Bazley's bounds for two charged anyons with statistics parameter 1/3 in a trap

Two anyons in a plane gain the phase exp(iπα), α = 1/3, on exchange, and their wavefunction vanishes at contact. They have H = ½(p₁² + p₂² + r₁² + r₂²) + V in oscillator units, with V = 3/r at distance r. E is the lowest level with relative angular momentum α and an unexcited centre of mass.

Bounds are rounded outwards (lower ones down, upper ones up). Gaps and other percentages come from the printed numbers.

Write the state as f(r) times the free r^(1/3) exp(−r²/4). On f, H = 7/3 + K + V, and means ⟨…⟩ have the weight r^(5/3) exp(−r²/2). Here Krᵏ = k rᵏ − k(k + 2/3) rᵏ⁻², so Kr² = −16/3 + 2r² and Kr⁴ = −(56/3)r² + 4r⁴. ⟨Krᵏ⟩ = 0 and ⟨r⟩ = μ = √2 Γ(11/6)/Γ(4/3) ≈ 1.489719 give ⟨r⁻¹⟩ = (3/5)μ, ⟨r²⟩ = 8/3, ⟨r³⟩ = (11/3)μ, ⟨r⁴⟩ = 112/9, ⟨r⁵⟩ = (187/9)μ, ⟨r⁶⟩ = 2240/27, ⟨r⁷⟩ = (4301/27)μ, ⟨r⁸⟩ = 58240/81 and ⟨r⁹⟩ = (124729/81)μ.

K has eigenfunctions f₀ = 1, f₁ = 1 − (3/8)r² and f₂ = 1 − (3/4)r² + (9/112)r⁴, at 0, 2 and 4, and ⟨f₁²⟩ = ⟨1 − (3/4)r² + (9/64)r⁴⟩ = 1 − 2 + 7/4 = 3/4 and ⟨f₂²⟩ = ⟨1 − (3/2)r² + (81/112)r⁴ − (27/224)r⁶ + (81/12544)r⁸⟩ = 1 − 4 + 9 − 10 + 65/14 = 9/14. If P projects on the first n, Schwarz's inequality gives Bazley's V ≥ P(PV⁻¹P)⁻¹P. K plus this smaller operator is an n × n matrix with all other levels untouched, so its levels are lower bounds. V⁻¹ = r/3 needs
⟨f₀|r|f₀⟩ = ⟨r⟩ = μ
⟨f₀|r|f₁⟩ = ⟨r − (3/8)r³⟩ = μ − (11/8)μ = −(3/8)μ
⟨f₁|r|f₁⟩ = ⟨r − (3/4)r³ + (9/64)r⁵⟩ = μ − (11/4)μ + (187/64)μ = (75/64)μ
⟨f₀|r|f₂⟩ = ⟨r − (3/4)r³ + (9/112)r⁵⟩ = μ − (11/4)μ + (187/112)μ = −(9/112)μ
⟨f₁|r|f₂⟩ = ⟨r − (9/8)r³ + (81/224)r⁵ − (27/896)r⁷⟩ = μ − (33/8)μ + (1683/224)μ − (4301/896)μ = −(369/896)μ
⟨f₂|r|f₂⟩ = ⟨r − (3/2)r³ + (81/112)r⁵ − (27/224)r⁷ + (81/12544)r⁹⟩ = μ − (11/2)μ + (1683/112)μ − (4301/224)μ + (124729/12544)μ = (15921/12544)μ.
Normalized, V⁻¹ ≈ [[0.4966, −0.2150, −0.04977], [−0.2150, 0.7759, −0.2945], [−0.04977, −0.2945, 0.9804]], which is inverted before rounding.
n = 1 gives the level 3/(μ) ≈ 2.014, but f₁ stays at 2, so only E − 7/3 ≥ 2.
For n = 2, inverting and adding K gives [[2.2884, 0.6342], [0.6342, 3.4646]], with lowest eigenvalue 2.8765 − √(0.5881² + 0.6342²) ≈ 2.012 < 4, so E − 7/3 ≥ 2.011.
For n = 3, inverting and adding K gives [[2.39745, 0.80206, 0.36265], [0.80206, 3.72304, 0.55833], [0.36265, 0.55833, 5.20613]], with lowest eigenvalue 2.017 < 6, so E − 7/3 ≥ 2.017.

From above, ⟨1/r − (3/8)r⟩ = (3/5)μ − (3/8)μ = (9/40)μ and ⟨1/r − (3/4)r + (9/64)r³⟩ = (3/5)μ − (3/4)μ + (33/64)μ = (117/320)μ give the Ritz matrix [[2.6815, 1.1611], [1.1611, 4.1787]], with lowest eigenvalue 3.4301 − √(0.7486² + 1.1611²) ≈ 2.049. Here are the bounds on E − 7/3, with gaps relative to V's shift of this level, about 2.03.
n | lower | upper | gap
1 | 2.000 | 2.682 | 34%
2 | 2.011 | 2.049 | 1.9%
4 | 2.020 | 2.037 | 0.84%
8 | 2.0251 | 2.0325 | 0.36%
16 | 2.0277 | 2.0313 | 0.18%
32 | 2.0290 | 2.0308 | 0.089%
The last step divides the gap by 0.18/0.089 ≈ 2.0 ≈ 2^1.0, and 85% of the rest is the lower bound's, measured from the middle of the final enclosure. Even functions miss the cusp f′(0)/f(0) = 9/5. Inner projections and Rayleigh–Ritz on 4 powers of r, odd ones included (10 ms), give 2.030537974 ≤ E − 7/3 ≤ 2.030537990. Altogether 4.363871307 ≤ E ≤ 4.363871324.